Replacing the long-range repulsion in a 13-dot piece of the square lattice by a short-range lower bound

The dots, with one orbital each, lie on a square grid:

 1   2   3   4   5
 6   7       8   9  10  11
                    12  13

The 15 nearest-neighbour bonds are 1–2–3–4–5, 6–7, 8–9–10–11, 12–13, 1–6, 2–7, 4–8, 5–9, 10–12 and 11–13. The Hamiltonian is H = −t Σ hᵢⱼ + U Σ nᵢ↑nᵢ↓ + Σ Vᵢⱼnᵢnⱼ, where hᵢⱼ = Σσ (c†ᵢσ cⱼσ + h.c.) hops along a bond. Here t = 1 and U = 6, so energies are in units of t. The last sum has each pair of dots once. At r spacings apart, Vᵢⱼ is 2/r rounded to 0.01.

E₀ is the lowest energy of this finite extended Hubbard model with three electrons. How much of the repulsion can a short-range model keep, while staying below it as an operator?

Bounds are rounded outwards (lower ones down, upper ones up), and the uniform repulsion W is rounded down. Errors come from the printed numbers.

Up to one-body terms the repulsion is ½Σᵢⱼ Vᵢⱼnᵢnⱼ, with Vᵢᵢ = U. Some of its rows are:
dot 1: 6.00, 2.00, 1.00, 0.67, 0.50, 2.00, 1.41, 0.63, 0.49, 0.39, 0.33, 0.37, 0.32
dot 2: 2.00, 6.00, 2.00, 1.00, 0.67, 1.41, 2.00, 0.89, 0.63, 0.49, 0.39, 0.45, 0.37
dot 3: 1.00, 2.00, 6.00, 2.00, 1.00, 0.89, 1.41, 1.41, 0.89, 0.63, 0.49, 0.55, 0.45
dot 4: 0.67, 1.00, 2.00, 6.00, 2.00, 0.63, 0.89, 2.00, 1.41, 0.89, 0.63, 0.71, 0.55
dot 5: 0.50, 0.67, 1.00, 2.00, 6.00, 0.49, 0.63, 1.41, 2.00, 1.41, 0.89, 0.89, 0.71
dot 6: 2.00, 1.41, 0.89, 0.63, 0.49, 6.00, 2.00, 0.67, 0.50, 0.40, 0.33, 0.39, 0.33

Put xᵢ = nᵢ − ρᵢ, with ρ = (0.26, 0.26, 0.1, 0.29, 0.21, 0.25, 0.2, 0.2, 0.22, 0.25, 0.26, 0.22, 0.28) rounded from the density of H's numerical ground state, so that Σxᵢ = 0; all eigenvalues below are on such neutral vectors. If V − W is positive semidefinite on them, dropping ½x·(V − W)x can only lower the energy. This is Onsager's argument, and it leaves the repulsion W and a one-body potential. The simpler model's ground state, tried in the full H, also gives an upper bound. A uniform on-site W can be as large as V's least eigenvalue, 3.257, whose charge pattern is (0.20, −0.33, 0.31, −0.45, 0.32, −0.14, 0.11, 0.31, −0.42, 0.30, −0.21, −0.11, 0.11). With W = 3.25, the dropped term's mean in H's numerical ground state is spread over V's eigenvectors as follows.

eigenvalue v | ⟨x²⟩ along it | ½(v − 3.25)⟨x²⟩
3.257 | 0.2260 | 0.001
3.315 | 0.2344 | 0.008
3.407 | 0.2431 | 0.019
3.697 | 0.2110 | 0.047
4.098 | 0.2418 | 0.103
4.402 | 0.2227 | 0.128
4.563 | 0.2341 | 0.154
4.714 | 0.2304 | 0.169
4.796 | 0.2153 | 0.166
5.559 | 0.1667 | 0.192
7.848 | 0.0502 | 0.115
10.399 | 0.0210 | 0.075

A small semidefinite program then chooses, for each of three ranges, a W that is positive semidefinite on neutral vectors and makes that mean nearly least, and V − W ⪰ 0 is checked exactly after rounding. The longest-ranged W is not shown. The table has each entry where some W isn't 0.

dot or pair | V | W on-site | W up to one bond
1 | 6.00 | 3.74 | 4.66
2 | 6.00 | 2.75 | 4.16
3 | 6.00 | 3.65 | 4.16
4 | 6.00 | 2.87 | 4.12
5 | 6.00 | 3.85 | 4.23
6 | 6.00 | 3.19 | 4.69
7 | 6.00 | 3.71 | 4.28
8 | 6.00 | 3.65 | 4.24
9 | 6.00 | 2.87 | 4.26
10 | 6.00 | 3.05 | 3.57
11 | 6.00 | 3.34 | 4.89
12 | 6.00 | 3.52 | 3.92
13 | 6.00 | 3.50 | 5.10
1–2 | 2.00 | 0 | 0.53
1–6 | 2.00 | 0 | 0.73
2–3 | 2.00 | 0 | 0.60
2–7 | 2.00 | 0 | 0.34
3–4 | 2.00 | 0 | 0.55
4–5 | 2.00 | 0 | 0.46
4–8 | 2.00 | 0 | 0.35
5–9 | 2.00 | 0 | 0.53
6–7 | 2.00 | 0 | 0.62
8–9 | 2.00 | 0 | 0.55
9–10 | 2.00 | 0 | 0.44
10–11 | 2.00 | 0 | 0.39
10–12 | 2.00 | 0 | −0.03
11–13 | 2.00 | 0 | 1.03
12–13 | 2.00 | 0 | 0.67

Each interacting model's energy is certified by Cholesky factorization in every spin sector, in about 0.1 s. The best determinant found gives −4.3738, which is 0.0648 above the last row's upper bound. Errors are measured from that bound, as shares of this correlation energy.

W | largest eigenvalue of V − W | dropped term's mean in H's state | Σ⟨nᵢ↑nᵢ↓⟩ in the simpler model | E₀ ≥ | E₀ ≤ | lower bound's error
none (Hartree) | 10.40 | 4.909 | 0.19 | −9.8117 | −3.2029 | 8292%
uniform on-site | 7.15 | 1.177 | 0.04 | −5.7264 | −4.1721 | 1987%
on-site | 7.08 | 1.082 | 0.04 | −5.6397 | −4.1767 | 1854%
up to one bond | 5.01 | 0.298 | 0.02 | −4.7755 | −4.3813 | 520%
up to two bonds | 3.45 | 0.132 | 0.01 | −4.5778 | −4.4274 | 215%
all of V | 0.00 | 0.000 | 0.01 | −4.4387 | −4.4386 | –

Cutting V off in the fluctuations x, while keeping the one-body potential, isn't safe. Taking U alone or U and the bonds' Vᵢⱼ as W leaves least eigenvalues of −2.74 and −2.50 in V − W, and gives energies of about −2.508 and −3.896, both above E₀.